Electron capture from He⁺ (n = 2) into Mn²⁴⁺ (n = 16)

An electron in ℝ³ has H = −½Δ − 25/r_A − 2/r_B in atomic units, with A and B fixed R apart. In ξ = (r_A+r_B)/R and η = (r_B−r_A)/R, the level 17vσ of MnHe²⁶⁺ has axial angular momentum m = 0, no node in ξ and 16 nodes in η, and 18wσ has one more in η (the names are those of the united atom). How close do their energies E come for 28 ≤ R ≤ 35?

Bounds are rounded outwards (lower ones down, upper ones up). Percentages and the tables' bounds on the gap come from the printed numbers.

A's n = 16 parabolic state with n₁ = 0, n₂ = 15 has E ≈ −1.221 − 2/R − 144/(5R²) − 448.5/R³, and B's n = 2 state with n₂ = 1 has E ≈ −1/2 − 25/R − 75/(2R²) − 75/(2R³). To order 1/R these uncertified curves meet at 23/(369/512) = 31.9, and with all their terms at 31.7. Their combinations have 15 + 1 = 16 or 17 nodes in η.

With E = −2p²/R², 2r_Ar_B(H−E) is the sum of X = −∂(ξ²−1)∂ + p²(ξ²−1) − 27Rξ on ξ > 1 and Y = −∂(1−η²)∂ + p²(1−η²) − 23Rη on |η| < 1. Both levels use X's lowest eigenvalue α, with Y's 17th or 18th β. Those never coincide, so 17vσ and 18wσ can't cross. As α + β grows with p and vanishes at a level, the level is above a trial energy exactly when α + β > 0 there. On Laguerre and Legendre series, X and Y are diagonal plus a sum of squares. Dropping the squares beyond a cut gives exact floors under α and β, and zeroing the coefficients beyond it gives ceilings.
At R = 31.1 and p = 25.55, 17vσ has α ≤ −807.38 and β ≤ 807.13, so α + β ≤ −0.25, and 18wσ has α ≥ −807.4 and β ≥ 807.9, so α + β ≥ 0.5. In Y, 652.8(1−η²) − 715.3η crests at η = −0.55 with the value 848.7, 41.6 above 17vσ's β ≈ 807.1, so the electron has to tunnel from B to A.

At 31.1, cuts at N Laguerre and L Legendre terms give:
N | L | 17vσ | 18wσ | apart by at least | time
3 | 33 | [−2.81, −1.34] | [−2.50, −1.23] | overlap | 20 ms
3 | 36 | [−1.94, −1.34] | [−1.69, −1.29] | overlap | 20 ms
4 | 39 | [−1.374, −1.349] | [−1.350, −1.334] | overlap | 20 ms
4 | 42 | [−1.3544, −1.3504] | [−1.3489, −1.3466] | 0.0015 | 30 ms
4 | 46 | [−1.35118, −1.35103] | [−1.34763, −1.34747] | 0.0034 | 30 ms
5 | 46 | [−1.35106, −1.35103] | [−1.34750, −1.34747] | 0.00353 | 30 ms

From 28 to 35 the two trade places. The last column has each one's probability (uncertified) of being on B's side of the crest in Y's potential.
R | 17vσ | 18wσ | gap ≤ | on B
28 | [−1.452, −1.451] | [−1.386, −1.385] | 0.067 | 0.96, 0.05
30.7 | [−1.3617, −1.3616] | [−1.3526, −1.3525] | 0.0092 | 0.93, 0.07
31 | [−1.3533, −1.3532] | [−1.3491, −1.3490] | 0.0043 | 0.71, 0.28
31.1 | [−1.351037, −1.351036] | [−1.347478, −1.347477] | 0.00356 | 0.47, 0.52
31.3 | [−1.3481, −1.3480] | [−1.3429, −1.3428] | 0.0053 | 0.10, 0.90
31.5 | [−1.3461, −1.3460] | [−1.3375, −1.3374] | 0.0087 | 0.03, 0.97
35 | [−1.323, −1.322] | [−1.249, −1.248] | 0.075 | <0.01, >0.99

A table says nothing between its rows, but the product RE falls as R grows, by the virial theorem. So on a stretch [x, y] the gap is at least (y × 18wσ's floor at y − x × 17vσ's ceiling at x)/y. For instance,
on [33.3, 35], (33.3×1.332 − 35×1.249)/35 ≥ 0.0183;
on [32.33, 33.3], (32.33×1.339 − 33.3×1.29)/33.3 ≥ 0.00999;
on [31.8, 32.33], (31.8×1.343 − 32.33×1.315)/32.33 ≥ 0.00598;
on [31.133, 31.185], (31.133×1.3504 − 31.185×1.3458)/31.185 ≥ 0.00234;
on [31.084, 31.133], (31.084×1.3513 − 31.133×1.3469)/31.133 ≥ 0.00227;
on [31.028, 31.084], (31.028×1.3526 − 31.084×1.3478)/31.084 ≥ 0.00236;
on [29.1, 30.09], (29.1×1.412 − 30.09×1.359)/30.09 ≥ 0.00654;
on [28, 29.1], (28×1.451 − 29.1×1.371)/29.1 ≥ 0.0251.
16 stretches prove a gap of at least 0.00200, 33 stretches (1.2 s) prove 0.00330, and 63 stretches (2.4 s) prove 0.00350. So the least gap is in [0.00350, 0.00356], which fixes it to 1.7%; its top end is 0.71% of He⁺'s n = 2 binding energy.

The slopes of the two series differ by 23/R² + 17.4/R³ − 1233/R⁴ = 0.0230 at R = 31.1. With that, Landau–Zener theory (no bound) gives even odds of capture in one passage at the radial speed π(0.00356)²/(2 ln 2 × 0.0230) = 0.0012.